Closed-form bounds for a benzenoid C₃₄H₂₀ hydrocarbon of eight rings in the Hubbard model

The molecule is C₃₄H₂₀, with the SMILES c1ccc2c(c1)ccc1cc3ccc4c(ccc5c6ccccc6c6ccccc6c45)c3cc12. Its 34 carbons, numbered in that order, have one π orbital each, and the 41 bonds are 1–2–3–4–5–6, 7–8–…–31, 32–33–34, 1–6, 4–34, 5–7, 9–34, 11–32, 14–31, 15–32, 18–31, 19–24 and 25–30. The Hamiltonian is H = −t Σ hᵢⱼ + U Σ nᵢ↑nᵢ↓, where hᵢⱼ = Σσ (c†ᵢσ cⱼσ + h.c.) hops along a bond. Here t = 1 and U = 2.4, so energies are in units of t.

We bracket E₀, the lowest energy of this finite lattice model with 34 π electrons, from the bond graph and its spectrum. Working figures are rounded, while bounds come from interval arithmetic.

Bounds are rounded outwards (lower ones down, upper ones up), and working figures to the nearest. Gaps and percentages come from the printed bounds.

The graph is bipartite, with the 17 atoms 1, 3, 5, 8, 10, 12, 14, 16, 18, 20, 22, 24, 26, 28, 30, 32 and 34 on one sublattice and 17 on the other, so by Lieb's theorem the ground state has spin 0. Its adjacency matrix A has no zero eigenvalues, and the eigenvalues are ±x, where y = x² solves y¹⁷ − 41y¹⁶ + 758y¹⁵ − … − 3025 = 0. So x = 2.6020, 2.4686, 2.2467, 1.9721, 1.9361, 1.6624, 1.5238, 1.3834, 1.3451, 1.3081, 1.1232, 1.0917, 0.9157, 0.7589, 0.7305, 0.5594 and 0.4649. Dropping the repulsion gives E₀ ≥ −2Σx ≥ −48.186.

At half filling the repulsion equals 1.2Σ(nᵢ − 1)². Shared equally among each atom's bonds, it leaves 41 dimers, whose lowest states are singlets at w/2 − √(w²/4 + 4), with w the mean of 2.4/degree over the two ends.

degrees | bonds | w | energy ≥
2 and 2 | 12 | 6/5 | −1.4881
2 and 3 | 16 | 1 | −1.5616
3 and 3 | 13 | 4/5 | −1.6397

These add up to −64.1589, worse than dropping the repulsion. Give each atom all of its repulsion and half of each hop. Its d neighbours act as one orbital with hopping √d/2, so that star's lowest energy is 0.6 − √(0.36 + d). With 20 of degree 2 and 14 of degree 3, E₀ ≥ −20×0.9363 − 14×1.2331 = −35.9894.

Langer and Mattis's bound splits H − 20.4 by spin, into two copies of Tσ + 0.6Σsᵢ(nᵢσ − ½), where Tσ is one spin's hopping and sᵢ = 2nᵢ,−σ − 1 = ±1 is conserved. With s the diagonal matrix of those signs, each is at least −½tr√(A² + 0.36 − 0.6(As + sA)). Changing sign on one sublattice reverses only the last term, so by concavity it can be dropped:
E₀ ≥ 20.4 − tr√(A² + 0.36) ≈ 20.4 − 2(2.6703 + 2.5405 + 2.3254 + 2.0614 + 2.0269 + 1.7674 + 1.6377 + 1.5079 + 1.4729 + 1.4391 + 1.2734 + 1.2457 + 1.0948 + 0.9674 + 0.9453 + 0.8203 + 0.7590) = −32.7108, and the certified bound is E₀ ≥ −32.711.

For upper bounds, let the two spins fill the negative levels of −A with opposite staggered potentials ±Δ. At Δ = 0.3, with ω = √(x² + Δ²), each eigenvalue ±x contributes −x²/ω to the hopping energy and Δ/ω to the total staggered moment.

x | eigenvalues | ω | x²/ω | Δ/ω
2.6020 | 2 | 2.6192 | 2.5849 | 0.1145
2.4686 | 2 | 2.4868 | 2.4505 | 0.1206
2.2467 | 2 | 2.2666 | 2.2270 | 0.1324
1.9721 | 2 | 1.9948 | 1.9497 | 0.1504
1.9361 | 2 | 1.9592 | 1.9133 | 0.1531
1.6624 | 2 | 1.6893 | 1.6359 | 0.1776
1.5238 | 2 | 1.5531 | 1.4951 | 0.1932
1.3834 | 2 | 1.4156 | 1.3519 | 0.2119
1.3451 | 2 | 1.3781 | 1.3129 | 0.2177
1.3081 | 2 | 1.3421 | 1.2750 | 0.2235
1.1232 | 2 | 1.1626 | 1.0851 | 0.2580
1.0917 | 2 | 1.1322 | 1.0526 | 0.2650
0.9157 | 2 | 0.9636 | 0.8702 | 0.3113
0.7589 | 2 | 0.8160 | 0.7058 | 0.3676
0.7305 | 2 | 0.7897 | 0.6757 | 0.3799
0.5594 | 2 | 0.6348 | 0.4930 | 0.4726
0.4649 | 2 | 0.5533 | 0.3906 | 0.5422

The hopping energy is −46.9384, and the moment per atom is m = 0.25244. Each atom's double occupancy is (1 − mᵢ²)/4, and uneven moments only lower the total, so this spin-density wave's repulsion is at most 20.4(1 − m²) ≈ 19.1000, and E₀ ≤ −27.838. A self-consistent unrestricted determinant reaches −27.869, with |n↑ − n↓| = 0.42 (10), 0.38 (33), 0.37 (7, 8, 12), 0.36 (13), 0.33 (6), 0.32 (16, 17), 0.31 (3), 0.30 (2), 0.29 (1, 29), 0.28 (20, 26), 0.27 (23), 0.26 (21, 22, 27, 28, 31, 32, 34), 0.25 (9, 11, 15), 0.24 (4, 14, 18), 0.23 (5) and 0.21 (19, 24, 25, 30) on the atoms in brackets.

The free determinant Φ can also be mixed with Σ(nᵢ↑ − ½)(nᵢ↓ − ½)Φ. Φ's bond orders pᵢⱼ = (sign A)ᵢⱼ run from 0.434 on 24–25 to 0.780 on 7–8. Before rounding, they have Σp⁴ = 5.702 over all pairs and Σp³ = 8.884 over bonds. By Wick's theorem the new state has norm² v = (34 + 2×5.702)/16 = 2.838, and lies (48.185 + 2×8.884)/(4v) = 5.810 above Φ. This two-state mixture has about −27.785 + 2.905 − √(2.905² + 5.76v), and gives E₀ ≤ −29.858.

With the two-state mixture, −32.711 ≤ E₀ ≤ −29.858, a gap of 9.6% of that state's binding energy from separate atoms. Redoing the closed-form constructions at other U, with Δ retuned (to 0, the free determinant, for U ≤ 2), gives:

U | E₀ ≥ | ≤ spin-density wave | ≤ two-state mixture | gap to the best of these
0.5 | −44.173 | −43.935 | −44.054 | 0.27%
1 | −40.617 | −39.685 | −40.138 | 1.2%
2 | −34.702 | −31.185 | −32.728 | 6.0%
4 | −26.351 | −18.781 | −18.617 | 40%
8 | −17.154 | −10.004 | 8.935 | 71%
16 | −9.690 | −5.092 | 63.612 | 90%